A moment hierarchy for spins 1 on a truncated tetrahedron with capped hexagons

All 16 sites have spin s = 1. H = Σ J Sᵢ·Sⱼ over 42 bonds:
J = 1 on the path 1–2–…–16, 1–3, 1–5, 1–6, 1–13, 2–10, 2–12, 2–13, 3–5, 3–10, 4–8, 4–9, 4–10, 5–7, 5–8, 6–13, 6–14, 7–14, 7–15, 8–15, 9–11, 9–15, 10–12, 11–15, 11–16, 12–16, 13–16, 14–16
It has 4.3×10⁷ states and 24 site symmetries. Enclose its ground-state energy E₀.

Bounds are rounded outwards (lower ones down, upper ones up). Gaps and percentages come from the printed bounds.

Luttinger–Tisza. As a matrix, J + diag(μ) ⪰ 0 for μ = 2 on {1,2,3,4,6,7,8,9,11,12,14,16} and 2.4 on {5,10,13,15}. Then H + ½Σ μSᵢ² is a sum of squares, and E₀ ≥ −½Σ μ s(s+1) = −½(12×2×2 + 4×2.4×2) ≥ −33.600. With s² instead, unentangled states have ⟨H⟩ ≥ −16.800.

Or split H into solvable pieces and their symmetry images, and add up the minima. S(A) sums the spins on the sites A:
  0.25 S(1,2,3)² ≥ 0; likewise S(4,8,9)², S(6,7,14)² and S(11,12,16)²
  0.25 S(1,2,13)² ≥ 0 [12 images]
  0.25 S(1,5,6)² ≥ 0 [12 images]
Pairs in several pieces get their full J: 2×0.5 = 1 on 1–2, 1–5, 1–6 (and pairs equivalent by symmetry). Subtract the squares' s(s+1) terms, 21×2 = 42. So E₀ ≥ −42.

From above, couple spins of sizes a and b to c (a ⊗ b → c), step by step. In a coupled state Sᵢ acts as gᵢS(A) (projection theorem), with g = 1 at first. Joining A to B adds the energy K times the product S(A)·S(B), where K = Σ J gᵢgⱼ over the bonds between them:
  Align S(1,10) to 2: g = 1/2.
  Align S(2,11) to 2: g = 1/2.
  Align S(5,9) to 2: g = 1/2.
  Align S(6,8) to 2: g = 1/2.
  Align S(7,13) to 2: g = 1/2.
  Align S(12,15) to 2: g = 1/2.
  S₄ with S(5,9), 1 ⊗ 2 → 1: product (2 − 2 − 6)/2 = −3, K = 2×1×(1/2) = 1, energy −3; g scales by (2 − 3)/2 = −1/2 and 3/2.
  S(7,13) with S₁₄, 2 ⊗ 1 → 1: product (2 − 6 − 2)/2 = −3, K = 2×1×(1/2) = 1, energy −3; g scales by (6 − 3)/2 = 3/2 and −1/2.
  S(1,10) with S₃, 2 ⊗ 1 → 1: product (2 − 6 − 2)/2 = −3, K = 2×1×(1/2) = 1, energy −3; g scales by (6 − 3)/2 = 3/2 and −1/2.
  S(1,3,10) with S(2,11), 1 ⊗ 2 → 1: product (2 − 2 − 6)/2 = −3, K = 3×1×(1/2)×(3/4) + 1×(−1/2)×(1/2) = 0.875, energy −2.625; g scales by (2 − 3)/2 = −1/2 and 3/2.
  S(4,5,9) with S(7,13,14), 1 ⊗ 1 → 2: product (6 − 2 − 2)/2 = 1, K = 1×(3/4)×(3/4) = 0.5625, energy 0.5625; g scales by 1/2 and 1/2.
  S(1,2,3,10,11) with S₁₆, 1 ⊗ 1 → 2: product (6 − 2 − 2)/2 = 1, K = 1×(3/4) = 0.75, energy 0.75; g scales by 1/2 and 1/2.
  S(4,5,7,9,13,14) with S(6,8), 2 ⊗ 2 → 0: product (0 − 6 − 6)/2 = −6, K = 2×1×(−1/4)×(1/2) + 6×1×(3/8)×(1/2) = 0.875, energy −5.25.
  S(1,2,3,10,11,16) with S(12,15), 2 ⊗ 2 → 0: product (0 − 6 − 6)/2 = −6, K = 3×1×(3/8)×(1/2) + 1×(−3/16)×(1/2) + 2×1×(1/2)×(1/2) = 31/32, energy −5.8125.
So E₀ ≤ −3×3 − 2.625 + 0.5625 + 0.75 − 5.25 − 5.8125 = −21.375, with S = 0.

Matrix-product states of spin 0 keeping 10, 30, 100 and 300 multiplets (16 s) certify E₀ ≤ −23.252, −23.771, −24.145 and −24.280. From below, minimize ⟨H⟩ over moments that obey ⟨O†O⟩ ≥ 0 for O in a growing span of operators, and two commutator conditions that any ground state meets. Quadratics are Sᵢ·Sⱼ, Sᵢ×Sⱼ and the symmetric traceless tensors SᵢᵃSⱼᵇ (also with i = j). Gaps are relative to the best trial energy, −24.280:
  the identity and the 16 spins, which is Luttinger–Tisza with the best μ (9 moments, <0.1 s): E₀ ≥ −33.600, gap 38%
  + quadratics on the 42 bonds (149 moments, 0.1 s): E₀ ≥ −26.311, gap 8.4%
  + quadratics on 96 pairs within distance 2 (350 moments, 0.5 s): E₀ ≥ −25.994, gap 7.1%
  + quadratics on all 120 pairs (357 moments, 0.6 s): E₀ ≥ −25.989, gap 7.0%
  + ⟨[H, Sᵢ·Sⱼ×Sₖ]⟩ = 0 (357 moments, 0.6 s): E₀ ≥ −25.981, gap 7.0%
  + ⟨[O†, [H, O]]⟩ ≥ 0 (357 moments, 2 s): E₀ ≥ −25.827, gap 6.4%
  + Sᵢ(Sⱼ·Sₖ) and Sᵢ·Sⱼ×Sₖ on connected sites (4041 moments, 39 s): E₀ ≥ −25.209, gap 3.8%
So −1.5756 ≤ E₀/16 ≤ −1.5175. Entanglement gains at least −16.8 + 24.28 = 7.48, and the enclosure's width, 0.929, is 12% of that.

The quadratics gain 7.611 in reaching −25.989. That bound falls to −27.385 (18% of the gain lost) without Sᵢ·Sⱼ, falls to −31.444 (72% of the gain lost) without Sᵢ×Sⱼ and barely changes without the tensors.

Uncertified mean ⟨Sᵢ·Sⱼ⟩ in the last relaxation (trial state in brackets), for 108 of the 120 pairs:
  distance 1: −0.637 (−0.595) on 12 pairs like 1–2, −0.531 (−0.504) on 24 pairs like 1–5, −0.804 (−0.841) on 6 pairs like 1–6
  distance 2: 0.353 (0.340) on 24 pairs like 1–4, 0.002 (−0.038) on 12 pairs like 1–8, 0.206 (0.130) on 12 pairs like 1–10, 0.392 (0.412) on 6 pairs like 5–10
  distance 3: −0.135 (−0.086) on 12 pairs like 1–9
The pieces' gap of 73% arises as the trial state's unrounded correlations give 0.25 S(1,2,3)² ≈ 0.61 against 0, 0.25 S(1,2,13)² ≈ 0.70 against 0 and 0.25 S(1,5,6)² ≈ 0.58 against 0.

With ⟨H⟩ at most the trial energy, quadratics and commutators certify that in any ground state ⟨Sᵢ·Sⱼ⟩, averaged over the 24 pairs like 1–5, is in [−0.711, −0.358], out of [−2, 1]. Likewise S(S+1) ≤ 8.8, so the total spin is at most 2.